Quantum Max Cut on a graph with 6 vertices and 10 edges, with weights

On 6 qubits, hᵢⱼ = (1 − SWAPᵢⱼ)/2 projects on a singlet. Bound the top eigenvalue λ of Σ w hᵢⱼ over the 10 edges:
w = 3 on 4–6
w = 2 on 1–2, 1–3, 2–3, 3–4, 3–5, 3–6, 4–5, 5–6
w = 1 on 2–5

Bounds are rounded outwards (lower ones down, upper ones up). Percentages come from the printed bounds, and the share of λ that the matching achieves is rounded down.

Any state's score bounds λ from below. A maximum cut, {1,5,6} | {2,3,4}, misses 2–3, 3–4, 5–6, and scores 14/2 as a product state. Singlets on the matching 1–2, 3–5, 4–6 leave 1/4 on the other edges, and score 7 + 13/4 = 10.25.

From above, a star of d edges has Σh ≤ (d+1)/2, so the positive parts of 2⟨h⟩ − 1 form a fractional matching. Its dual, yᵢ + yⱼ ≥ w with y = 3/2 on {2,3,4,6} and 1/2 on {1,5}, gives λ ≤ (20 + 7)/2 = 13.5.

Squares of Hermitian operators are nonnegative, and expand by h² = h and {hᵢⱼ, hᵢₖ} = (hᵢⱼ + hᵢₖ − hⱼₖ)/2.
  (1 − 4h₂₃ − 2h₂₅)² = 1 + 12h₂₃ + 4h₂₅ − 4h₃₅, weight 9
  (3 − (h₂₅ + h₄₅ + h₅₆) − 2h₃₅)² = 9 − 3(h₂₅ + h₄₅ + h₅₆) − 5h₃₅ − (h₂₃ + h₃₄ + h₃₆) − 0.5(h₂₄ + h₂₆ + h₄₆), weight 48
  (3 − 2(h₁₂ + h₁₃ + h₂₃))² = 9 − 6(h₁₂ + h₁₃ + h₂₃), weight 56
  (3 − 2(h₂₃ + h₂₅ + h₃₅))² = 9 − 6(h₂₃ + h₂₅ + h₃₅), weight 10
  (3 − 2(h₃₄ + h₃₆ + h₄₆))² = 9 − 6(h₃₄ + h₃₆ + h₄₆), weight 48
  (3 − 2(h₄₅ + h₄₆ + h₅₆))² = 9 − 6(h₄₅ + h₄₆ + h₅₆), weight 32
The weighted sum is ≥ 0, with constant 9×1 + 48×9 + 56×9 + 10×9 + 48×9 + 32×9 = 1755. Dropping non-edges, each coefficient of −h should reach 168w:
  1–2: 56×6 = 336
  1–3: 56×6 = 336
  2–3: −9×12 + 48×1 + 56×6 + 10×6 = 336
  2–5: −9×4 + 48×3 + 10×6 = 168
  3–4, 3–6: 48×1 + 48×6 = 336
  3–5: 9×4 + 48×5 + 10×6 = 336
  4–5, 5–6: 48×3 + 32×6 = 336
  4–6: 48×0.5 + 48×6 + 32×6 = 504
So λ ≤ 1755/168 < 10.4465.

Diagonalization certifies 10.36602 ≤ λ ≤ 10.36603. Measured from the lower end, the stars are 30% off and these squares 0.78%. At level k of a hierarchy, a semidefinite program finds the best sum of squares of degree-k polynomials in Paulis or swaps:
  Pauli level 1 (11 moments): λ ≤ 11.2731, 8.8% off
  swap level 1 (38 moments): λ ≤ 10.36603, <0.001% off
  Pauli level 2 (38 moments): λ ≤ 10.36603, <0.001% off
  swap level 2 (47 moments, 0.2 s): λ ≤ 10.36603, <0.001% off

Total spin 3 scores 0. For each lower total spin S, the top eigenvalue, and its bound from swap level 1 with ⟨hS²⟩ = S(S+1)⟨h⟩ imposed:
  S = 2, irrep [5,1], dimension 6 − 1 = 5: 6; bound 6.001
  S = 1, irrep [4,2], dimension 15 − 6 = 9: 9; bound 9.001
  S = 0, irrep [3,3], dimension 20 − 15 = 5: x/2 ≈ 10.366, where x² − 38x + 358 = 0; bound 10.367
Only S = 0 has a bound reaching λ.

By the printed squares alone, the matching achieves 10.25/10.4465 ≥ 98.1% of λ.